Order of two Bloch levels at Γ in a tetragonal lattice with space group P4₂nm

A particle in the infinite continuum has H = −∇² + V, with

V = 1.5 C₁ + 4 C₂ − C₃
C₁ = cos x sin z + cos y sin z
C₂ = sin x sin y cos z
C₃ = sin 2x sin y + sin x sin 2y

The coordinates are the phases bᵢ·r of the cell's reciprocal basis, so ∇² = ∂x² + ∂y² + 1.5∂z², with energies in units of ħ²b₁²/2m. Reciprocal vectors G = (h, j, l) have integer entries, and |G|² = h² + j² + 1.5l².

At Bloch vector k = (0, 0, 0), sector A is even under (x, y, z) → (x + π, −y + π, z + π), and odd under (−x + π, y + π, z + π). Sector B is odd under (−x + π, y + π, z + π) and (−y, −x, z). Bound their lowest levels, E_A and E_B, and Δ = E_B − E_A.

Bounds are rounded outwards (lower ones down, upper ones up), and each term in a sum's upper bound is rounded up. Percentages, and bounds on Δ for this V, come from the printed numbers.

Term by term V ≥ −(1.5×2 + 4×1 + 1×2) = −9, and subdividing the cell proves V ≥ v = −4.92.

Sector A has symmetrized waves of kinetic energy 1, 2, 2.5, …, of which nine are needed.

function | kinetic energy t | mean square
f₁ = sin y | 1 | 1/2
f₂ = sin x cos y | 2 | 1/4
f₃ = sin x cos z | 2.5 | 1/4
f₄ = cos x sin y sin z | 3.5 | 1/8
f₅ = sin 2x | 4 | 1/2
f₆ = sin 2y sin z | 5.5 | 1/4
f₇ = sin x cos 2y cos z | 6.5 | 1/8
f₈ = sin 2x cos 2y | 8 | 1/4
f₉ = sin x cos 3y | 10 | 1/4

C₁f₁ = f₄ + (1/2) f₆
C₂f₁ = (1/2) f₃ − (1/2) f₇
C₃f₁ = (1/2) f₂ + (1/2) f₅ − (1/2) f₈ − (1/2) f₉
Vf₁ = −0.5 f₂ + 2 f₃ + 1.5 f₄ − 0.5 f₅ + 0.75 f₆ − 2 f₇ + 0.5 f₈ + 0.5 f₉

So f₁ has energy θ = 1, and squared couplings (after normalization) w₂ = 0.5²/2 = 0.125, w₃ = 2²/2 = 2, w₄ = 1.5²/4 = 0.5625, w₅ = 0.5² = 0.25, w₆ = 0.75²/2 = 0.28125, w₇ = 2²/4 = 1, w₈ = 0.5²/2 = 0.125 and w₉ = 0.5²/2 = 0.125. Orthogonal to f₁, H ≥ t + v ≥ 2 − 4.92 = −2.92. By the Schur complement, any E below −2.92 with Σ w/(t + v − E) ≤ θ − E is a lower bound. At E = −3.14 the sum is 0.125/0.22 + 2/0.72 + 0.5625/1.72 + 0.25/2.22 + 0.28125/3.72 + 1/4.72 + 0.125/6.22 + 0.125/8.22 ≤ 0.569 + 2.778 + 0.328 + 0.113 + 0.076 + 0.212 + 0.021 + 0.016 = 4.113, and θ − E = 4.14, so E_A ≥ −3.14. Temple's inequality gives nothing from f₁, since −2.92, the bound on the sector's second level, doesn't exceed θ. V averages 0 in f₃, so f₁ + u f₃ has energy (1 + 2 u + 1.25 u²)/(1 + 0.5 u²), and u = −0.85 gives E_A ≤ 0.15.

Sector B starts at t = 1, 5, 5.5, …, of which four are needed.

function | t | mean square
g₁ = cos x − cos y | 1 | 1
g₂ = cos 2x sin z − cos 2y sin z | 5.5 | 1/2
g₃ = sin 2x sin y cos z − sin x sin 2y cos z | 6.5 | 1/4
g₄ = sin 3x sin y − sin x sin 3y | 10 | 1/2

C₁g₁ = (1/2) g₂
C₂g₁ = (1/2) g₃
C₃g₁ = (1/2) g₄
Vg₁ = 0.75 g₂ + 2 g₃ − 0.5 g₄

Here θ = 1, and w₂ = 0.75²/2 = 0.28125, w₃ = 2²/4 = 1 and w₄ = 0.5²/2 = 0.125. E must stay below 5 − 4.92 = 0.08. At E = −0.07 the sum is 0.28125/0.65 + 1/1.65 + 0.125/5.15 ≤ 0.433 + 0.607 + 0.025 = 1.065, and θ − E = 1.07, so E_B ≥ −0.07. Temple fails, as 0.08 ≤ θ. V averages 0 in g₃, so g₁ + u g₃ has energy (1 + u + 1.625 u²)/(1 + 0.25 u²), and u = −0.35 gives E_B ≤ 0.83.

So far −0.22 ≤ Δ ≤ 3.97, which leaves the order open. Now let P project on a sector's n functions of least kinetic energy, listed above or not. Ritz's upper bound ignores the rest. Schur's lower bound keeps the couplings to them, but lowers V to −4.92 among them. Aronszajn's lowers W = V + 4.92 ≥ 0 to WP(PWP)⁻¹PW, and also bounds the second level, which Temple's inequality needs.

sector | n | Ritz (upper) | Schur | Aronszajn | Temple | (upper − best lower)/splitting | time
A | 1 | 1.00 | −3.14 | −2.93 | no bound | 321% | 4 ms
A | 4 | 0.10 | −1.91 | −1.64 | no bound | 142% | 5 ms
A | 9 | −0.14 | −1.03 | −0.83 | −6.64 | 56% | 5 ms
A | 20 | −0.41 | −0.56 | −0.54 | −1.04 | 11% | 7 ms
A | 47 | −0.4887 | −0.4982 | −0.4975 | −0.5654 | 0.72% | 11 ms
A | 104 | −0.49549 | −0.49573 | −0.49572 | −0.49890 | 0.019% | 29 ms
A | 230 | −0.49568419 | −0.49568512 | −0.49568511 | −0.49570784 | 7.5×10⁻⁵% | 0.1 s
B | 1 | 1.00 | −0.07 | 0.03 | no bound | 79% | 7 ms
B | 4 | 0.94 | 0.12 | 0.25 | −0.91 | 56% | 6 ms
B | 9 | 0.753 | 0.704 | 0.709 | 0.675 | 3.6% | 6 ms
B | 21 | 0.7293 | 0.7265 | 0.7267 | 0.7191 | 0.21% | 6 ms
B | 50 | 0.727317 | 0.727275 | 0.727276 | 0.727015 | 0.0034% | 10 ms
B | 112 | 0.72728196 | 0.72728184 | 0.72728184 | 0.72728062 | 9.8×10⁻⁶% | 33 ms

Hence 1.22296603 ≤ Δ ≤ 1.22296707, and A is lower. Among all the levels at this k (uncertified), E_A is shared by bands 3 and 4 and E_B is band 6.

First-order perturbation theory gives Δ = 0, missing the splitting. Second order gives 1 − 0.125/1 − 2/1.5 − 0.5625/2.5 − 0.25/3 − 0.28125/4.5 − 1/5.5 − 0.125/7 − 0.125/9 ≈ −1.043 for A, which is provably too low, by about 45% of |Δ|. For B it gives 1 − 0.28125/4.5 − 1/5.5 − 0.125/9 ≈ 0.742, which is provably too high, by about 1.2% of |Δ|.

By Hellmann–Feynman, ⟨C⟩ is a level's slope in that term's amplitude. Every term has mean 0 in f₁ and g₁. The means in the converged states are uncertified, and the last column is proved.

term | mean in state A | in state B | Δ without the term
C₁ | −0.24 | −0.09 | [1.11, 1.12]
C₂ | −0.40 | −0.10 | [0.531, 0.532]
C₃ | 0.46 | 0.04 | [0.995, 0.996]